A particle in a wavy disc with the harmonics 1, 4 and 6

A hard wall follows (1.25ρ cos t, ρ sin t), with ρ = 1 + 0.15 cos t − 0.05 cos 4t + 0.05 cos 6t. Bound the lowest eigenvalue λ of the continuum −∇² inside.

Bounds, including those on the sums u and v, are rounded outwards (lower ones down, upper ones up). Percentages come from the printed bounds.

The area is 1.2671875π, so Faber–Krahn gives λ ≥ 4.563. In polar coordinates, these two sums solve −∇²ψ = k²ψ exactly, for k = 2.15 and 2.23:

u = J₀(2.15r) + 0.35 J₁(2.15r) cos θ + 0.44 J₂(2.15r) cos 2θ + 0.13 J₃(2.15r) cos 3θ − 1.6 J₄(2.15r) cos 4θ − 0.04 J₅(2.15r) cos 5θ + 19 J₆(2.15r) cos 6θ − 28 J₇(2.15r) cos 7θ
v = J₀(2.23r) + 0.37 J₁(2.23r) cos θ + 0.46 J₂(2.23r) cos 2θ + 0.16 J₃(2.23r) cos 3θ − 1.4 J₄(2.23r) cos 4θ − 0.02 J₅(2.23r) cos 5θ + 15 J₆(2.23r) cos 6θ − 23 J₇(2.23r) cos 7θ

Along the part of the wall that symmetry doesn't repeat, with each term rounded to three decimals and left out if that gives zero:

t | r, θ | u on the wall | v on the wall
0° | 1.438, 0.0° | −0.289 + 0.107 + 0.214 + 0.042 − 0.231 − 0.002 + 0.254 − 0.086 = 0.009 | −0.322 + 0.096 + 0.222 + 0.055 − 0.225 − 0.001 + 0.243 − 0.089 = −0.021
15° | 1.383, 12.1° | −0.251 + 0.119 + 0.195 + 0.032 − 0.137 − 0.001 + 0.062 − 0.006 = 0.013 | −0.287 + 0.111 + 0.204 + 0.042 − 0.133 + 0.059 − 0.006 = −0.010
30° | 1.318, 24.8° | −0.198 + 0.127 + 0.137 + 0.010 + 0.028 + 0.001 − 0.136 + 0.049 = 0.018 | −0.238 + 0.122 + 0.145 + 0.013 + 0.028 − 0.131 + 0.051 = −0.010
45° | 1.309, 38.7° | −0.191 + 0.111 + 0.046 − 0.016 + 0.157 + 0.001 − 0.094 − 0.001 = 0.013 | −0.231 + 0.107 + 0.049 − 0.021 + 0.154 + 0.001 − 0.091 − 0.001 = −0.033
60° | 1.228, 54.2° | −0.116 + 0.094 − 0.064 − 0.030 + 0.113 + 0.089 − 0.029 = 0.057 | −0.159 + 0.093 − 0.069 − 0.040 + 0.112 + 0.086 − 0.031 = −0.008
75° | 1.033, 71.5° | 0.099 + 0.061 − 0.140 − 0.018 − 0.022 + 0.015 + 0.008 = 0.003 | 0.054 + 0.063 − 0.152 − 0.024 − 0.021 + 0.014 + 0.008 = −0.058
90° | 0.900, 90.0° | 0.261 − 0.149 − 0.048 − 0.019 = 0.045 | 0.220 − 0.163 − 0.048 − 0.018 = −0.009
105° | 0.954, 108.5° | 0.195 − 0.064 − 0.128 + 0.015 − 0.016 + 0.009 − 0.004 = 0.007 | 0.152 − 0.066 − 0.140 + 0.020 − 0.016 + 0.009 − 0.005 = −0.046
120° | 1.068, 125.8° | 0.058 − 0.111 − 0.057 + 0.022 + 0.071 + 0.041 + 0.012 = 0.036 | 0.012 − 0.113 − 0.062 + 0.030 + 0.070 + 0.040 + 0.012 = −0.011
135° | 1.068, 141.3° | 0.057 − 0.148 + 0.040 + 0.010 + 0.080 − 0.001 − 0.031 = 0.007 | 0.012 − 0.151 + 0.043 + 0.014 + 0.079 − 0.030 = −0.033
150° | 1.008, 155.2° | 0.129 − 0.178 + 0.111 − 0.005 + 0.012 − 0.031 − 0.008 = 0.030 | 0.084 − 0.184 + 0.121 − 0.007 + 0.011 − 0.030 − 0.009 = −0.014
165° | 1.025, 167.9° | 0.108 − 0.190 + 0.159 − 0.017 − 0.051 + 0.012 + 0.001 = 0.022 | 0.063 − 0.196 + 0.173 − 0.023 − 0.051 + 0.012 + 0.001 = −0.021
180° | 1.063, 180.0° | 0.064 − 0.190 + 0.181 − 0.023 − 0.087 + 0.001 + 0.049 + 0.012 = 0.007 | 0.019 − 0.195 + 0.196 − 0.031 − 0.086 + 0.047 + 0.013 = −0.037

A fine grid with a bound on the second derivative proves u ≥ 0.0028 and v ≤ −0.0045 on the whole wall. As v(0) = 1, a nodal domain of v lies inside, so λ ≤ 2.23² = 4.9729. If u were negative somewhere inside, that nodal domain would have the level 2.15², and so by Faber–Krahn an area of at least 1.251π. For r ≤ 0.15, |Jₘ(x)| ≤ (x/2)ᵐ/m! gives u ≥ J₀(0.3225) − 0.063 > 0. The remaining area 1.2446875π is too small. So u is positive, and by Barta λ ≥ 2.15² = 4.6225. Linear programs for the coefficients, which must leave a margin for the gaps in the grid, give:

highest order | lower | upper | gap/upper | time
0 | 2.79 | 7.20 | 61% | 0.1 s
1 | 3.62 | 7.15 | 49% | 0.2 s
2 | 4.05 | 5.37 | 25% | 0.2 s
4 | 4.27 | 5.26 | 19% | 0.3 s
7 | 4.65 | 4.92 | 5.5% | 0.5 s
11 | 4.738 | 4.833 | 2.0% | 0.7 s
17 | 4.759 | 4.812 | 1.1% | 1.0 s

The best lower bound, 4.759, beats Faber–Krahn by 4.3%.